Bounds on the magnetization curve of the spin-1 Heisenberg antiferromagnet on the hyperkagome lattice

Spins 1 sit on the infinite hyperkagome lattice (corner-sharing triangles in three dimensions). Its 3D cell has six sites (A1 to A6), and A4(0,1,0) is A4 shifted by (0,1,0) cells. Each cell's twelve bonds are equivalent, with J = 1: A1–A2, A1–A3, A1–A4, A1–A5, A2–A4(0,1,0), A2–A5, A2–A6(1,1,0), A3–A4, A3–A5(0,0,1), A3–A6, A4–A6(1,0,0), A5–A6(0,0,−1).
H = Σ J Sᵢ·Sⱼ − h Σ Sᶻᵢ counts each bond once, with ħ = 1. Bound the ground-state energy per site e at every h ≥ 0, and the field h* at which all spins become polarized.

Decimal bounds and ranges are rounded outwards (lower ends down, upper ends up). Gaps come from the rounded bounds.

Let c be the mean of ⟨S·S⟩ over the bonds, and m that of ⟨Sᶻ⟩. Then e = 2c − hm. A piece with total spin T has Tᶻ ≤ T, so any rising line under its levels, plotted against T, is an operator inequality in Tᶻ. Averaged over the piece's symmetry copies, it holds for these means in any state. S₁, S₂, … are a piece's spins as listed, and a sum of spins shares its letter with its quantum number.

The bond A1–A2 has levels −2, −1, 1 at T = 0, 1, 2, so c ≥ max[−2, 2m − 2, 4m − 3].
(a) On the triangle {A1, A2, A5}, T = S₁+S₂+S₃ gives S₁·S₂ + S₁·S₃ + S₂·S₃ = (1/2)T(T+1) − 3. Its lowest level for each T is −3, −2, 0, 3 at T = 0, 1, 2, 3, and Tᶻ averages to 3m. So
  3c ≥ max[−3, 3m − 3, 6m − 4, 9m − 6].
(b) On the bow tie {A1, A2, A5, A3, A4}, K = S₂+S₃, L = S₄+S₅, M = K+L and T = S₁+M give 2S₁·M + S₄·S₅ + S₂·S₃ = T(T+1) − M(M+1) + (1/2)L(L+1) + (1/2)K(K+1) − 6. Its lowest level for each T is −7, −8, −8, −8, 0, 10 at T = 0, 1, 2, 3, 4, 5, and Tᶻ averages to 5m. So
  10c ≥ max[−8, 40m − 32, 50m − 40].

Minimizing e under these, with c ≤ 1 and |m| ≤ 1, gives a broken line:
h | optimal c | optimal m | e ≥
0 to 2 | −4/5 | 1/5 | −8/5 − (1/5)h
2 to 4 | −2/3 | 1/3 | −4/3 − (1/3)h
4 to 6 | 0 | 2/3 | −(2/3)h
above 6 | 1 | 1 | 2 − h
As e is concave in h, and its slope is at least −1, only the corners need proof, each by a positive combination of the inequalities:
  h = 0: e = 2c ≥ −8/5
  h = 2: e = 2(c − m) ≥ −2
  h = 4: e = 2(c − 2m) ≥ −8/3
  h = 6: e = 2(c − 3m) ≥ −4

Trial states give upper bounds. In the cone state the spins have azimuth 0° at A1, 120° at A2, 120° at A3, 240° at A4, 240° at A5, 0° at A6 in every cell, and one polar angle θ. So e ≤ −sin²θ + 2 cos²θ − h cos θ, which is least at cos θ = (1/6)h, up to 1.
State 1 has A1 and A6 down and the rest up: c = −1/3 and m = 1/3, so e ≤ −2/3 − (1/3)h.
State 2 has all spins up: c = 1 and m = 1, so e ≤ 2 − h.

The pieces are added one at a time below. Gaps are relative to 1.000, the size of the trial energy at h = 0. The last column is what the inequalities allow once e is at most the trial energy, before that is rounded.
h | e ≥ from bonds | with (a) | with (b) | e ≤ | gap | m over its saturated value
0 | −4.000 | −2.000 | −1.600 | −1.000 (cone) | 60% | ≤ 0.42
1 | −4.000 | −2.000 | −1.800 | −1.083 (cone) | 72% | ≤ 0.53
2 | −4.000 | −2.000 | −2.000 | −1.333 (state 1) | 67% | ≤ 0.67
3 | −4.000 | −2.334 | −2.334 | −1.750 (cone) | 58% | 0.05 to 0.75
4 | −4.000 | −2.667 | −2.667 | −2.333 (cone) | 33% | 0.18 to 0.84
5 | −4.500 | −3.334 | −3.334 | −3.083 (cone) | 25% | 0.41 to 0.92

Above h = 6 the lower bound equals the polarized state's energy, so h* ≤ 6. The cone is lower than that state up to h = 6. So h* = 6 exactly.